Testing second-order perturbation theory for a Coulomb-plus-quadratic potential in three dimensions

(a) A particle in three dimensions has H = −∇² + V with V = r²/3 − 24/r (ħ²/2m = 1). E₀ is its lowest energy with angular momentum ℓ = 3. Let C be the energy through second order in P = r²/3. First order is too high and the second-order term is negative, which suggests E₀ ≥ C. Prove or refute this.
(b) As in (a), with V = r² − 24/r and P = r².

Bounds are rounded outwards (lower ones down, upper ones up), and in the proof C is rounded towards E₀. Gaps and percentages come from the rounded numbers as printed.

(a) Writing ψ = r³Yf(r), with Y a spherical harmonic, makes f a radial function in 9 dimensions, with ∇²f = f″ + 8f′/r and weight r⁸.

Without P the state is φ = e^(−3r), at energy −9. Averaging over the normalized φ², ⟨rⁿ⁺¹⟩/⟨rⁿ⟩ = (n + 9)/6, so ⟨r²⟩ = 5/2, ⟨r³⟩ = 55/12, ⟨r⁴⟩ = 55/6 and ⟨r⁵⟩ = 715/36. Then the first order is ⟨r²/3⟩ = 5/6. The correction gφ solves −∇²g + 6g′ = 5/6 − r²/3, and matching powers gives g = −r³/54 − 5r²/108. The second order is
  ⟨g(P − 5/6)⟩ = ⟨−r⁵/162 − 5r⁴/324 + 5r³/324 + 25r²/648⟩ = −715/5832 − 275/1944 + 275/3888 + 125/1296 = −565/5832
so C = −9 + 5/6 − 565/5832 = −48193/5832 < −8.2635.

For real W(r), integrating ‖f′ + Wf‖² by parts gives H = A†A + U, with A = d/dr + W and U = V + div W − W², where div W = W′ + 8W/r (it is enough to treat f that vanish near r = 0). As A†A ≥ 0, E₀ ≥ inf U, and a number lies under U if the difference can be written with no negative term. With W = kr + b + a/r, U = (1/3 − k²)r² − 2bkr − 2ak − b² + 9k + (−2ab + 8b − 24)/r + (7a − a²)/r², and inf U is largest near a = 0.0741, b = 2.82 and k = 0.242. For W = 7r/30 + 17/6 + 1/(15r),
  div W = 21/10 + 68/(3r) + 7/(15r²) and W² = 49r²/900 + 119r/90 + 7253/900 + 17/(45r) + 1/(225r²)
  U = 251r²/900 − 119r/90 − 5363/900 − 77/(45r) + 104/(225r²)
  r²(U + 413/50) = 251r⁴/900 − 119r³/90 + 2071r²/900 − 77r/45 + 104/225 = (r − 4/5)²[(251/900)(r − 8/5)² + 37r/2250 + 53/7500] + 89r/28125 + 12/15625 ≥ 0
so E₀ ≥ −413/50 = −8.26. That exceeds C, so the claim is true here.

Upper bound. The mean energy of any trial state is at least E₀. The state f = e^(−ar) has ⟨rⁿ⁺¹⟩/⟨rⁿ⟩ = (n + 9)/(2a), and kinetic energy a². So ⟨H⟩ = a² + 15/(2a²) − 6a, which has a minimum near a = 3.22, and a = 13/4 gives E₀ ≤ 169/16 + 120/169 − 39/2 = −22247/2704 < −8.2274.

A more flexible state does better. Take f = (1 − r/4)φ with φ = e^(−17r/6), so that f′/φ = 17r/24 − 37/12. Averaging over the normalized φ², ⟨rⁿ⁺¹⟩/⟨rⁿ⟩ = 3(n + 9)/17, so ⟨1/r⟩ = 17/24, ⟨r⟩ = 27/17, ⟨r²⟩ = 810/289, ⟨r³⟩ = 26730/4913 and ⟨r⁴⟩ = 962280/83521. Then
  norm = ⟨r²/16 − r/2 + 1⟩ = 405/2312 − 27/34 + 1 = 881/2312
  kinetic = ⟨289r²/576 − 629r/144 + 1369/144⟩ = 45/32 − 111/16 + 1369/144 = 1145/288
  potential = ⟨r⁴/48 − r³/6 + r²/3 − 3r/2 + 12 − 24/r⟩ = 40095/167042 − 4455/4913 + 270/289 − 81/34 + 12 − 17 = −594239/83521
and E₀ ≤ (1145/288 − 594239/83521)/(881/2312) < −8.2380.

So −8.2600 ≤ E₀ ≤ −8.2380, a gap of 0.21% of the kinetic energy (10.4). Numerically (uncertified) E₀ ≈ −8.23917. On the same scale the lower bound misses it by 0.20%, and the upper bounds −8.2274 and −8.2380 by 0.11% and 0.011%. C ≈ −8.26355 lies below the numerical E₀ by 0.23% of that scale.

(b) Without P the state is φ = e^(−3r), at energy −9. Averaging over the normalized φ², ⟨rⁿ⁺¹⟩/⟨rⁿ⟩ = (n + 9)/6, so ⟨r²⟩ = 5/2, ⟨r³⟩ = 55/12, ⟨r⁴⟩ = 55/6 and ⟨r⁵⟩ = 715/36. Then the first order is ⟨r²⟩ = 5/2. The correction gφ solves −∇²g + 6g′ = 5/2 − r², and matching powers gives g = −r³/18 − 5r²/36. The second order is
  ⟨g(P − 5/2)⟩ = ⟨−r⁵/18 − 5r⁴/36 + 5r³/36 + 25r²/72⟩ = −715/648 − 275/216 + 275/432 + 125/144 = −565/648
so C = −9 + 5/2 − 565/648 = −4777/648 < −7.371.

With W = br + a, U = (1 − b²)r² − 2abr + 9b − a² + (8a − 24)/r, and inf U is largest near a = 3.00 and b = 0.372. For W = r/3 + 3,
  div W = 3 + 24/r and W² = r²/9 + 2r + 9
  U = 8r²/9 − 2r − 6
  U + 57/8 = 8r²/9 − 2r + 9/8 = (8/9)(r − 9/8)² ≥ 0
so E₀ ≥ −57/8 = −7.125. That exceeds C, so the claim is true here.

Upper bound. Take f = φ = √r·e^(−4r), so that f′/φ = 1/(2r) − 4. Averaging over the normalized φ², ⟨rⁿ⁺¹⟩/⟨rⁿ⟩ = (n + 10)/8, so ⟨1/r²⟩ = 8/9, ⟨1/r⟩ = 8/9 and ⟨r²⟩ = 55/32. Then
  kinetic = ⟨16 − 4/r + 1/(4r²)⟩ = 16 − 32/9 + 2/9 = 38/3
  potential = ⟨r² − 24/r⟩ = 55/32 − 64/3 = −1883/96
and E₀ ≤ 38/3 − 1883/96 = −667/96 < −6.947.

So −7.125 ≤ E₀ ≤ −6.947, a gap of 1.5% of the kinetic energy (12.2). Numerically (uncertified) E₀ ≈ −6.9651. On the same scale the lower bound misses it by 1.3%, and the upper by 0.15%. C ≈ −7.3719 lies below the numerical E₀ by 3.3% of that scale.